From density inequalities to an energy bound: Tc²⁺

The technetium ion Tc²⁺ has 41 electrons and a fixed nucleus, with H = Σᵢ(−½∇ᵢ² − 43/rᵢ) + W (continuum, nonrelativistic, atomic units), where W sums 1/rᵢⱼ over 820 pairs. A state with density ρ has kinetic energy T ≥ K∫ρ^(5/3) with K = 2.235 (Lieb–Thirring, with Frank, Hundertmark, Jex and Nam's constant), and ⟨W⟩ ≥ D(ρ) − C∫ρ^(4/3) with C = 1.68 (Lieb–Oxford), where D is the Hartree energy. Use them to bound Tc²⁺'s lowest energy E.

Bounds are rounded outwards (lower ones down, upper ones up). Gaps and percentages come from the printed numbers.

The Hartree–Fock determinant [Kr] 4d⁵ ⁶S gives E ≤ −4204. It has T = 4204 against K∫ρ^(5/3) = 3091, and a repulsion 124 below its Hartree energy against the allowance C∫ρ^(4/3) = 267 (ρ spherically averaged). So Lieb–Thirring gives away 1113, or 26% of T, and Lieb–Oxford 143.

Without W, Lieb–Thirring gives E ≥ −1.471 × 43² × 41^(1/3) ≥ −9379, where the exact shells give −43²(2/2 + 8/8 + 18/18 + 13/32) ≥ −6299. To keep W, use D(ρ) ≥ ∫Vρ − D(σ), which drops D(ρ − σ) ≥ 0. Here σ is a sum of Gaussians of charges q and radii a, with the potential V = Σq erf(r/a)/r. Then E ≥ 41μ − D(σ) + ∫min[Kρ^(5/3) − Cρ^(4/3) − (43/r − V + μ)ρ], minimized over ρ at each point. With (q, a) = (1, 0.013), (5.6, 0.062), (15.4, 0.2), (18.7, 0.62) and μ = −1.6, E ≥ −6750. That is still 451 below the bare shells.

Instead, apply Lieb–Thirring only to a share ε of T, just to tame the concave term, and keep the rest exact. As f(ρ) = εKρ^(5/3) − Cρ^(4/3) ≥ −C²ρ/(4εK), that costs about εT + 41C²/(4εK) = 4204ε + 12.9/ε, which suggests ε ≈ 0.055. The full bound is best at ε = 0.053, which leaves 41 electrons in h = −0.4735∇² − 43/r + V − C²/(0.212K), a shift of about 5.96. Then (q, a) = (1.4, 0.021), (6.4, 0.091), (18.5, 0.31), (14.1, 1.1) gives D(σ) ≤ 1715.24 (the unrounded sum of self-energies near 37.2, 180, 440, 72.1 and cross terms near 108, 94.1, 20.2, 414, 92.3, 258) and, per electron, the lower bounds 1s² −780.41, 2s² −113.19, 2p⁶ −104.46, 3s² −24.34, 3p⁶ −21.08, 3d¹⁰ −15.16, 4s² −8.93, 4p⁶ −7.99, 4d⁵ −6.63, so E ≥ −2839.67 − 1715.24 ≥ −4555.

A better line under f is a tangent to its convex envelope g, taken at the local value of σ: f(ρ) ≥ g(σ) + g′(σ)(ρ − σ). For ε = 0.078, g = f above ρ = (C/(2εK))³ = 112, where the determinant has about 9.6 electrons. Now h = −0.461∇² − 43/r + V + g′(σ), with (q, a) = (0.2, 0.011), (1.3, 0.025), (6.2, 0.093), (18.5, 0.3), (14.6, 1.1). The tables give its terms at a few radii (adding V's parts as rounded), and then its filled levels beside the unscreened ones.

r | σ | V | g′(σ)
0.02 | 10300 | 10 + 48 + 74 + 69 + 15 = 216 | 88.8
0.05 | 1430 | 4 + 26 + 69 + 69 + 15 = 183 | 11.6
0.1 | 548 | 2 + 13 + 54 + 67 + 15 = 151 | 1.13
0.2 | 94.4 | 1 + 7 + 31 + 61 + 15 = 115 | −4.05
0.5 | 9.25 | 0.4 + 2.6 + 12.4 + 36.3 + 14.0 = 65.7 | −4.05
1 | 0.864 | 0.2 + 1.3 + 6.2 + 18.5 + 11.7 = 37.9 | −4.05
2 | 0.0722 | 0.1 + 0.7 + 3.1 + 9.3 + 7.2 = 20.4 | −4.05

subshell | electrons | −43²/(1.844n²) | determinant's orbital energy | level ≥
1s | 2 | −1003 | −759 | −734.24
2s | 2 | −251 | −110 | −107.81
2p | 6 | −251 | −101 | −100.71
3s | 2 | −111 | −20.7 | −21.89
3p | 6 | −111 | −17.3 | −18.97
3d | 10 | −111 | −11.0 | −13.43
4s | 2 | −62.7 | −3.72 | −6.79
4p | 6 | −62.7 | −2.62 | −5.91
5s | 2 | −40.1 | empty | −4.58
4d | 3 | −62.7 | −1.12 | −4.58

With D(σ) ≤ 1744.29 (the unrounded sum of self-energies near 1.45, 27.0, 165, 455, 77.3 and cross terms near 10.7, 14.9, 13.9, 3.00, 94.4, 90.1, 19.5, 412, 92.5, 267) and ∫[σg′(σ) − g(σ)] ≤ 93.87, E ≥ −2652.20 − 1744.29 − 93.87 ≥ −4491. Other shares, with σ refitted, give:

ε | constant shift: E ≥ | tangent: E ≥ | gain
0.02 | −4813 | −4811 | 2
0.04 | −4576 | −4554 | 22
0.2 | −5168 | −4603 | 565
0.3 | −5875 | −4736 | 1139

Evaluating each step in the determinant splits the gap (uncertified):

step | constant, ε = 0.053 | tangent, ε = 0.078
Lieb–Oxford | 143 | 143
Lieb–Thirring on εT | 59 | 87
replacing f by a line | 141 | 51
D(ρ − σ) | 1 | 1
the rest (orbital relaxation, mesh and rounding) | 7 | 5

The pointwise, constant and tangent bounds miss the determinant by 61%, 8.3% and 6.8% of its energy. In the last, Lieb–Oxford causes 50% of the gap. The bound −4491 closes 86% of the bare shells' gap. Onsager's smearing, which needs no share of T, gives the best bound, E ≥ −4320. The pointwise, constant and tangent bounds took 1, 2 and 12 seconds, but the constant one started from the σ of Onsager's bound, which took 5.